Ground-state bootstrap of a Kerr oscillator with one-photon driving

A bosonic mode a has, with no cut-off on the number of quanta,
  H = a†²a² − a†a − 0.25(a† + a) − 0.25(a†²a + a†a²).
Bound its lowest eigenvalue E₀ on both sides.

Bounds, including derived ones, are rounded outwards (lower ones down, upper ones up). Widths come from the printed numbers.

Means are taken in a ground state, averaged over complex conjugation, so they are real. The equation of motion is
  [a, H] = 2a†a² − 0.5a†a − 0.25a² − a − 0.25
For y(m, n) = ⟨a†ᵐaⁿ⟩, stationarity is the recursion
  2(m − n) y(m + 1, n + 1) − 0.25(m − 2n) y(m + 1, n) − 0.25(2m − n) y(m, n + 1) + (m − n)(m + n − 2) y(m, n) + 0.25n² y(m, n − 1) − 0.25m² y(m − 1, n) = 0
Some of its first cases, as ⟨[O, H]⟩ = 0, are
  O = a: 2⟨a†a²⟩ − 0.25⟨a²⟩ − 0.5⟨a†a⟩ − ⟨a⟩ − 0.25 = 0
  O = a²: 4⟨a†a³⟩ − 0.5⟨a³⟩ − ⟨a†a²⟩ − ⟨a⟩ = 0
  O = a†a²: 2⟨a†²a³⟩ − 0.75⟨a†²a²⟩ + ⟨a†a²⟩ + 0.25⟨a²⟩ − ⟨a†a⟩ = 0
  O = a³: 6⟨a†a⁴⟩ − 0.75⟨a⁴⟩ − 1.5⟨a†a³⟩ + 3⟨a³⟩ − 2.25⟨a²⟩ = 0
No operator lowers the ground energy, so ⟨O†[H, O]⟩ ≥ 0:
  O = a: −2⟨a†²a²⟩ + 0.75⟨a†a²⟩ + ⟨a†a⟩ + 0.25⟨a⟩ ≥ 0
  O = a†: 2⟨a†²a²⟩ − 0.75⟨a†a²⟩ + 3⟨a†a⟩ − 1.25⟨a⟩ − 1 ≥ 0
  O = a†a: 0.25⟨a†a²⟩ + 0.25⟨a⟩ ≥ 0
  O = a²: −4⟨a†³a³⟩ + 1.5⟨a†²a³⟩ + ⟨a†a²⟩ ≥ 0
  O = a†²: 4⟨a†³a³⟩ − 1.5⟨a†²a³⟩ + 24⟨a†²a²⟩ − 8⟨a†a²⟩ + 24⟨a†a⟩ − 7⟨a⟩ ≥ 0

For a short certificate, H equals −1.52 + v†Gv, where the positive pivots of G's Gaussian elimination show that it is a sum of squares:
  v = (a², a†a, a, a†, 1), G = [0.1425, 0, −0.1474, 0, 0.0703; 0, 0.8575, 0.2005, −0.3031, −1.084; −0.1474, 0.2005, 0.2025, −0.0703, −0.3287; 0, −0.3031, −0.0703, 0.108, 0.3818; 0.0703, −1.084, −0.3287, 0.3818, 1.412], pivots ≈ 0.14, 0.86, 0.0032, 7.6×10⁻⁴, 0.0039
So E₀ ≥ −1.52.

By themselves, squares O†O with O above degree 2 add nothing, since their leading terms can't cancel. They count in the rows that impose both ⟨O†O⟩ ≥ 0 and ⟨O†[H, O]⟩ ≥ 0. The table has the least and greatest ⟨H⟩ that the constraints allow, for all O up to a degree, from exactly checked semidefinite duals. The width between them is relative to 0.502, the best upper bound's gain over the best coherent state, whose energy is about −1.

constraints | free moments | lower | upper | width | seconds
squares only | 8 | −1.5063 | none | — | 0.01
both, degree 2 | 7 | −1.5059 | −0.763 | 1.5 | 0.03
both, degree 3 | 10 | −1.501962123 | −1.501962119 | 8.0×10⁻⁹ | 0.06

A trial state with 70 oscillator states gives E₀ ≤ −1.501962121.

With ⟨H⟩ at most the trial state's energy, the constraints bound other means, beside uncertified values.

mean of | certified at degree 3 | an optimum with squares only
a†a | [1.32707, 1.32708] | 1.35
a†²a² | [0.75828, 0.75829] | 0.79
a† + a | [1.79307, 1.79308] | 1.80
a†² + a² | [1.03645, 1.03646] | 1.00

The best coherent state, rounded to a = 1, gives E₀ ≤ −1.000. On the Fock states |0⟩, |1⟩, |2⟩, |3⟩, |4⟩,
  H = [0, −0.25, 0, 0, 0; −0.25, −1, −0.5√2, 0, 0; 0, −0.5√2, 0, −0.75√3, 0; 0, 0, −0.75√3, 3, −2; 0, 0, 0, −2, 8],
and the vector (0.17, 1, 0.65, 0.21, 0.04) gives E₀ ≤ −1.50115. The ratio ⟨a†²a²⟩/⟨a†a⟩² is in [0.4305, 0.4306], so the number distribution is narrower than Poisson's.